Effective mass along ∇x from the ground state's density, in a hexagonal lattice with plane group p31m

In the infinite continuum, H = −∇² + (∇²√ρ)/√ρ has ground state √ρ, where

ρ = 1 − 0.08 C₁ − 0.08 C₂ + 0.2 C₃
C₁ = sin(2x − y) − sin(x − 2y) − sin(x + y)
C₂ = cos 2x + cos 2y + cos(2x − 2y)
C₃ = sin(3x − 2y) + sin(3x − y) − sin(2x − 3y) − sin(2x + y) − sin(x − 3y) − sin(x + 2y)

The coordinates are the phases of the reciprocal basis vectors, in which ∇² = ∂x² + ∂x∂y + ∂y². For small k along ∇x the lowest band is φ|k|². Bound φ = m/m*, which is also a mean-field condensate's superfluid fraction at this density.

Bounds are rounded outwards (lower ones down, upper ones up). Percentages come from the printed numbers.

For periodic u, the state √ρ exp(iκ(x + u)) has energy κ²J, where J = ⟨ρ|∇(x + u)|²⟩ is a mean over the cell. The best u is exact to order κ², so φ = min J. Subdividing the cell proves 0.14 ≤ ρ ≤ 1.82, so φ ≥ 0.14. By Cauchy–Schwarz, any conserved current also gives a lower bound. A uniform one gives φ ≥ 1/⟨1/ρ⟩ ≥ 0.79. At fixed x, ρ averages to 1 − 0.08 cos 2x, so the best u(x) gives the harmonic mean of that, φ ≤ 0.997.

Any u has a residual r = ∇·ρ∇(x + u), and correcting it would lower J by exactly ⟨r (−∇·ρ∇)⁻¹ r⟩. Replacing ρ there by its extremes puts the minimum between J − R/0.14 and J − R/1.82, where R = ⟨r (−∇²)⁻¹ r⟩. These 35 waves are needed, with −∇²f = tf:

wave | t | mean square
f₁ = cos(2x − y) − cos(x + y) | 3 | 1
f₂ = sin 2x | 4 | 1/2
f₃ = sin 2y + sin(2x − 2y) | 4 | 1
f₄ = cos(3x − y) − cos(2x + y) | 7 | 1
f₅ = cos(3x − 2y) − cos(x + 2y) | 7 | 1
f₆ = cos(2x − 3y) − cos(x − 3y) | 7 | 1
f₇ = sin x | 1 | 1/2
f₈ = cos y − cos(x − y) | 1 | 1
f₉ = sin y + sin(x − y) | 1 | 1
f₁₀ = sin(2x − y) + sin(x + y) | 3 | 1
f₁₁ = sin(3x − y) + sin(2x + y) | 7 | 1
f₁₂ = sin(3x − 2y) + sin(x + 2y) | 7 | 1
f₁₃ = sin(2x − 3y) − sin(x − 3y) | 7 | 1
f₁₄ = cos 3y − cos(3x − 3y) | 9 | 1
f₁₅ = sin(4x − 2y) + sin(2x + 2y) | 12 | 1
f₁₆ = cos(4x − y) − cos(3x + y) | 13 | 1
f₁₇ = sin(4x − y) + sin(3x + y) | 13 | 1
f₁₈ = sin(4x − 3y) + sin(x + 3y) | 13 | 1
f₁₉ = cos(3x − 4y) − cos(x − 4y) | 13 | 1
f₂₀ = sin 4x | 16 | 1/2
f₂₁ = sin 4y + sin(4x − 4y) | 16 | 1
f₂₂ = cos(5x − 2y) − cos(3x + 2y) | 19 | 1
f₂₃ = sin(5x − 2y) + sin(3x + 2y) | 19 | 1
f₂₄ = cos(5x − 3y) − cos(2x + 3y) | 19 | 1
f₂₅ = sin(5x − 3y) + sin(2x + 3y) | 19 | 1
f₂₆ = cos(5x − y) − cos(4x + y) | 21 | 1
f₂₇ = sin(5x − y) + sin(4x + y) | 21 | 1
f₂₈ = cos(5x − 4y) − cos(x + 4y) | 21 | 1
f₂₉ = sin(5x − 4y) + sin(x + 4y) | 21 | 1
f₃₀ = sin(4x − 5y) − sin(x − 5y) | 21 | 1
f₃₁ = sin 5x | 25 | 1/2
f₃₂ = sin 5y + sin(5x − 5y) | 25 | 1
f₃₃ = sin(6x − 3y) + sin(3x + 3y) | 27 | 1
f₃₄ = sin(6x − 2y) + sin(4x + 2y) | 28 | 1
f₃₅ = sin(6x − 4y) + sin(2x + 4y) | 28 | 1

∇x·∇C₁ = 1.5 f₁, ∇x·∇C₂ = −2 f₂ − f₃ and ∇x·∇C₃ = 2.5 f₄ + 2 f₅ − 0.5 f₆. So u = 0 has r = −0.12 f₁ + 0.16 f₂ + 0.08 f₃ + 0.5 f₄ + 0.4 f₅ − 0.1 f₆ and R = 0.12²×1/3 + 0.16²×(1/2)/4 + 0.08²×1/4 + 0.5²×1/7 + 0.4²×1/7 + 0.1²×1/7 ≈ 0.06960, giving 0.502 ≤ φ ≤ 0.962, which gains nothing from below. Next vary u in f₄ and f₅.

−∇·(C₁∇f₄) = 2 f₃ − (5/2) f₇ + (11/4) f₁₁ − (17/4) f₁₈ − 10 f₂₀ + (23/4) f₂₃
−∇·(C₂∇f₄) = −(3/2) f₁ − f₈ − 3 f₁₄ − 4 f₁₆ + (11/2) f₂₄ + 6 f₂₆
−∇·(C₃∇f₄) = −(1/4) f₉ + (7/4) f₁₂ + (7/4) f₁₃ + 3 f₁₅ − 4 f₂₁ − (21/4) f₂₇ − (21/4) f₂₉ − (25/2) f₃₁ + (27/4) f₃₃ + 7 f₃₄
−∇·(C₁∇f₅) = 4 f₂ − (5/4) f₉ + (11/4) f₁₃ − (17/4) f₁₇ − 5 f₂₁ + (23/4) f₂₅
−∇·(C₂∇f₅) = 4 f₁₉ + (11/2) f₂₂ + 6 f₂₈
−∇·(C₃∇f₅) = (1/4) f₉ + (3/4) f₁₀ + (7/4) f₁₁ − (7/4) f₁₃ − 8 f₂₀ − (21/4) f₂₇ − (21/4) f₃₀ − (25/4) f₃₂ + (27/4) f₃₃ + 7 f₃₅

With coefficients c₄ and c₅, J = 1 − c₄ − 0.8 c₅ + 7 c₄² + 7 c₅². Near its minimum, u = 0.071 f₄ + 0.057 f₅ has J ≈ 0.941 and
r = −0.12852 f₁ + 0.17824 f₂ + 0.09136 f₃ + 0.003 f₄ + 0.001 f₅ − 0.1 f₆ − 0.0142 f₇ − 0.00568 f₈ − 0.005 f₉ − 0.00855 f₁₀ − 0.00433 f₁₁ − 0.02485 f₁₂ + 0.00764 f₁₃ − 0.01704 f₁₄ − 0.0426 f₁₅ − 0.02272 f₁₆ − 0.01938 f₁₇ − 0.02414 f₁₈ + 0.01824 f₁₉ + 0.0344 f₂₀ + 0.034 f₂₁ + 0.02508 f₂₂ + 0.03266 f₂₃ + 0.03124 f₂₄ + 0.02622 f₂₅ + 0.03408 f₂₆ + 0.1344 f₂₇ + 0.02736 f₂₈ + 0.07455 f₂₉ + 0.05985 f₃₀ + 0.1775 f₃₁ + 0.07125 f₃₂ − 0.1728 f₃₃ − 0.0994 f₃₄ − 0.0798 f₃₅.
Then R ≈ 0.0178 (its largest parts being 31% from f₁, 22% from f₂ and 12% from f₃), so 0.81 ≤ φ ≤ 0.94. The best u has the symmetry of ∇x·∇ρ, and all such waves up to a cutoff give:

symmetrized waves in u | J ≤ | φ ≥ | φ ≤ | width/(1 − φ) | time
14 with t ≤ 7 | 0.928 | 0.881 | 0.924 | 52% | 0.9 ms
34 with t ≤ 19 | 0.926 | 0.887 | 0.923 | 44% | 0.9 ms
78 with t ≤ 43 | 0.9190 | 0.9128 | 0.9185 | 6.9% | 1 ms
175 with t ≤ 97 | 0.91765 | 0.91705 | 0.91760 | 0.67% | 2 ms
376 with t ≤ 211 | 0.917507 | 0.917462 | 0.917504 | 0.051% | 6 ms

So 1.089913 ≤ m*/m ≤ 1.089964. Second order in ρ − 1 gives 1 − 0.06960, which is provably too high, by about 16% of 1 − φ.

Changing the modulation gives:

ρ | second order | certified φ
1 − 0.04 C₁ − 0.04 C₂ + 0.1 C₃ | 0.9826 | [0.9818, 0.9819]
1 + 0.04 C₁ + 0.04 C₂ − 0.1 C₃ | 0.9826 | [0.9824, 0.9825]
1 − 0.08 C₂ + 0.2 C₃ | 0.9352 | [0.9276, 0.9277]
1 − 0.08 C₁ + 0.2 C₃ | 0.9352 | [0.9281, 0.9282]
1 − 0.08 C₁ − 0.08 C₂ | 0.9904 | [0.9901, 0.9902]